Bottom of the lowest band, from local energies, in an orthorhombic lattice with space group Pmm2

A particle in the infinite continuum has H = −∇² + V, where

V = 0.4 C₁ − 0.1 C₂ − 0.3 C₃ + 0.2 C₄
C₁ = cos x
C₂ = sin z
C₃ = cos x cos y
C₄ = cos x cos z

The coordinates are the phases bᵢ·r of the cell's reciprocal basis, so ∇² = ∂x² + 1.5∂y² + 2∂z², with energies in units of ħ²b₁²/2m. Reciprocal vectors G = (h, j, l) have integer entries, and |G|² = h² + 1.5j² + 2l². Bound the least energy E₀, which is measured from V's mean.

Bounds are rounded outwards (lower ones down, upper ones up). Percentages come from the printed numbers.

Term by term V ≥ −(0.4×1 + 0.1×1 + 0.3×1 + 0.2×1) = −1, and subdividing the cell proves V ≥ v = −0.924. To improve on E₀ ≥ −0.924, write H = (∇ + ∇S)†·(∇ + ∇S) + ε, with S real and periodic. Here ε = V + ∇²S − |∇S|² is the local energy of exp(−S). The first term is nonnegative and annihilates exp(−S), so min ε ≤ E₀ ≤ max ε (Barta).

Build S from C₁, C₂, C₃ and C₄. Each symmetrized wave C below has −∇²C = tC, so its coefficient in ∇Cᵢ·∇Cⱼ is that in CᵢCⱼ times (tᵢ + tⱼ − t)/2.

wave | t | size at most
C₁ | 1 | 1
C₂ | 2 | 1
C₃ | 2.5 | 1
C₄ | 3 | 1
C₅ = cos y | 1.5 | 1
C₆ = cos z | 2 | 1
C₇ = cos x sin z | 3 | 1
C₈ = cos y cos z | 3.5 | 1
C₉ = cos 2x | 4 | 1
C₁₀ = cos x cos y sin z | 4.5 | 1
C₁₁ = cos 2x cos y | 5.5 | 1
C₁₂ = cos 2x cos z | 6 | 1
C₁₃ = cos 2y | 6 | 1
C₁₄ = cos 2x cos y cos z | 7.5 | 1
C₁₅ = cos 2z | 8 | 1
C₁₆ = cos x sin 2z | 9 | 1
C₁₇ = cos 2x cos 2y | 10 | 1
C₁₈ = cos 2x cos 2z | 12 | 1

C₁² = 1/2 + (1/2) C₉, so |∇C₁|² = 1/2 − (1/2) C₉
C₁C₂ = C₇, so ∇C₁·∇C₂ = 0
C₁C₃ = (1/2) C₅ + (1/2) C₁₁, so ∇C₁·∇C₃ = (1/2) C₅ − (1/2) C₁₁
C₁C₄ = (1/2) C₆ + (1/2) C₁₂, so ∇C₁·∇C₄ = (1/2) C₆ − (1/2) C₁₂
C₂² = 1/2 − (1/2) C₁₅, so |∇C₂|² = 1 + C₁₅
C₂C₃ = C₁₀, so ∇C₂·∇C₃ = 0
C₂C₄ = (1/2) C₁₆, so ∇C₂·∇C₄ = −C₁₆
C₃² = 1/4 + (1/4) C₉ + (1/4) C₁₃ + (1/4) C₁₇, so |∇C₃|² = 5/8 + (1/8) C₉ − (1/8) C₁₃ − (5/8) C₁₇
C₃C₄ = (1/2) C₈ + (1/2) C₁₄, so ∇C₃·∇C₄ = (1/2) C₈ − (1/2) C₁₄
C₄² = 1/4 + (1/4) C₉ + (1/4) C₁₅ + (1/4) C₁₈, so |∇C₄|² = 3/4 + (1/4) C₉ − (1/4) C₁₅ − (3/4) C₁₈

For S = s₁C₁ + s₂C₂ + s₃C₃ + s₄C₄, ε has mean −0.5 s₁² − s₂² − 0.625 s₃² − 0.75 s₄², and its terms include C₁ times 0.4 − s₁, C₂ times −0.1 − 2 s₂, C₃ times −0.3 − 2.5 s₃ and C₄ times 0.2 − 3 s₄.

The coefficients 0.4, −0.05, −0.12 and 1/15 would make ∇²S cancel V. Tuned for a term-by-term estimate, S = 0.31 C₁ − 0.05 C₂ − 0.12 C₃ + 0.066 C₄ gives
ε = −0.062817 + 0.09 C₁ + 0.002 C₄ + 0.0372 C₅ − 0.02046 C₆ + 0.00792 C₈ + 0.045161 C₉ − 0.0372 C₁₁ + 0.02046 C₁₂ + 0.0018 C₁₃ − 0.00792 C₁₄ − 0.001411 C₁₅ − 0.0066 C₁₆ + 0.009 C₁₇ + 0.003267 C₁₈.
The waves add up to at most 0.29040 in size, so E₀ ≥ −0.3533.

Tuned for the true minimum, S = 0.23 C₁ − 0.051 C₂ − 0.13 C₃ + 0.067 C₄ gives
ε = −0.04298025 + 0.17 C₁ + 0.002 C₂ + 0.025 C₃ − 0.001 C₄ + 0.0299 C₅ − 0.01541 C₆ + 0.00871 C₈ + 0.02321525 C₉ − 0.0299 C₁₁ + 0.01541 C₁₂ + 0.0021125 C₁₃ − 0.00871 C₁₄ − 0.00147875 C₁₅ − 0.006834 C₁₆ + 0.0105625 C₁₇ + 0.00336675 C₁₈.
At (π, π/2, 3π/2), ε ≈ −0.2063, and subdivision proves −0.2168 ≤ ε ≤ 0.198 everywhere.

Since min ε is concave in S, it can be maximized numerically, and then proved by subdivision. The listed waves join S in order of their terms' sizes in the last ε above. The shortfall is measured from the upper end of −0.09191 ≤ E₀ ≤ −0.09190, which Ritz's method and a Schur complement give in 642 fully symmetric functions (the ground state is positive, so it has that symmetry).

waves in S | rounded coefficients of C₁, C₂, C₃, C₄ | E₀ ≥ | relative shortfall | time
C₁, C₂, C₃ and C₄ | 0.23, −0.051, −0.13, 0.068 | −0.2165 | 136% | 0.1 s
+ C₅, C₁₁ | 0.29, −0.047, −0.11, 0.071 | −0.1631 | 77% | 78 ms
+ C₆, C₉, C₁₂ | 0.37, −0.048, −0.10, 0.068 | −0.1229 | 34% | 0.1 s
+ C₈, C₁₄, C₁₆, C₁₇, C₁₈ | 0.38, −0.050, −0.11, 0.062 | −0.1065 | 16% | 0.3 s
+ C₇, C₁₀, C₁₃, C₁₅ | 0.37, −0.050, −0.11, 0.063 | −0.1038 | 13% | 0.6 s
+ 18 more from the previous row's ε | 0.39, −0.050, −0.11, 0.064 | −0.0952 | 3.6% | 4.6 s

Add one wave to C₁, C₂, C₃ and C₄ and optimize again, for six of the 14 others. C₅ with a rounded coefficient of 0.055 gives E₀ ≥ −0.1661 (removing 40% of the shortfall), C₆ with −0.026 gives −0.1857 (25%), C₉ with 0.021 gives −0.1853 (25%), C₁₁ with −0.013 gives −0.1672 (40%), C₁₂ with 0.0067 gives −0.1864 (24%) and C₁₇ with 0.0032 gives −0.2026 (11%).

Second-order perturbation theory gives −0.4²×(1/2)/1 − 0.1²×(1/2)/2 − 0.3²×(1/4)/2.5 − 0.2²×(1/4)/3 ≈ −0.09483, which is provably too low, by about 3.2% of |E₀|.